Particular solutions in a notched heptagon

The vertices are A(0, 0), B(5, 0), C(4, 3), D(2, 2), E(2, 4), F(1, 3) and G(0, 1), anticlockwise. Enclose the lowest eigenvalues of the continuum −∇² with hard walls.

Bounds are rounded outwards (lower ones down, upper ones up), and the relative error ε is rounded up.

In polar coordinates about a corner, with θ = 0 on the next side and continuous across the polygon, write [ν] = J_ν(1.53r) sin νθ. If ν is a multiple of 180°/angle, this vanishes on both adjacent sides. The sum u of the terms below solves −∇²u = 1.53²u exactly, and is fitted to be small on the walls. Every fit starts from an accurate finite-element estimate of the level.

corner | angle | terms | r, θ at (3, 1.2) | value there
A | 90° | −0.9[2] + 0.48[4] | 3.231, 21.8° | 0.145
B | 71.57° | −0.66[2.515] | 2.332, 40.6° | −0.294
C | 81.87° | 0.47[2.199] | 2.059, 34.4° | 0.215
D | 296.57° | 1.23[0.607] − 0.64[1.214] + 0.6[1.821] − 0.61[2.428] + 0.33[3.035] + 0.86[3.642] | 1.281, 231.3° | 1.068
E | 45° | −0.84[4] | 2.973, 64.7° | 0.291
F | 161.57° | 0.64[1.114] + 0.24[2.228] + 1.22[3.342] | 2.691, 74.6° | −0.467
G | 153.43° | 0.42[1.173] − 0.14[2.346] − 0.44[3.519] | 3.007, 93.8° | 0.044

side | u at its midpoint, corner by corner | proved bound on its size along the side
AB | 0.0397 − 0.1479 + 0.1341 − 0.1352 + 0.1149 = 0.0056 | 0.017
BC | 0.188 + 0.327 − 0.430 − 0.065 = 0.020 | 0.022
CD | 0.2720 − 0.1402 + 0.0607 + 0.0116 − 0.2045 = −0.0004 | 0.014
DE | −0.0335 + 0.1196 − 0.1872 + 0.2383 − 0.1376 = −0.0004 | 0.016
EF | −0.0467 + 0.1799 − 0.1979 + 0.1124 − 0.0445 = 0.0032 | 0.014
FG | −0.2665 + 0.1709 + 0.0110 + 0.2073 − 0.1150 = 0.0077 | 0.018
GA | 0.0474 − 0.0292 + 0.0939 − 0.2458 + 0.1483 = 0.0146 | 0.016

On the disc of radius 1.15 about (3, 1.2), the angular mean of u is 1.002 J₀(1.53r), whose square integrates to 1.002²π×1.15²(J₀² + J₁²), with J₀ = 0.364 and J₁ = 0.580 at the rim. So ‖u‖ ≥ 1.39. Then ε = (wall maximum)√area/‖u‖ ≤ 0.022√12/1.39 ≤ 0.055, and Moler–Payne puts a level between 1.53²/(1 ± ε), in [2.21, 2.48]. It is λ₁, since finite elements prove λ₂ ≥ 3.60. Longer sums, with the wavenumber refitted, give:

terms | relative error ε | lower | upper | time
24 | 0.014 | 2.324 | 2.391 | 0.4 s
32 | 0.00098 | 2.3554 | 2.3601 | 0.5 s
40 | 0.00040 | 2.3568 | 2.3588 | 0.6 s
48 | 7.3×10⁻⁵ | 2.35758 | 2.35794 | 0.7 s

With one corner left out and all 40 terms placed at the others, ε is useless without D (ν = 0.607), 0.018 without G (ν = 1.173), 0.0055 without F (ν = 1.114), 0.0013 without B (ν = 2.515), 0.0012 without C (ν = 2.199), 0.00065 without E (ν = 4) and 0.00030 without A (ν = 2).

Higher levels are enclosed in the same way, and numbered by finite-element bounds on their neighbours.

level | the one before ≤ | the next ≥ | ε, 48 terms | enclosure
2 | 2.36 | 6.19 | 6.1×10⁻⁵ | 3.64113 to 3.64158
3 | 3.65 | 7.18 | 0.00021 | 6.2709 to 6.2737
4 | 6.28 | 7.69 | 0.00044 | 7.3098 to 7.3164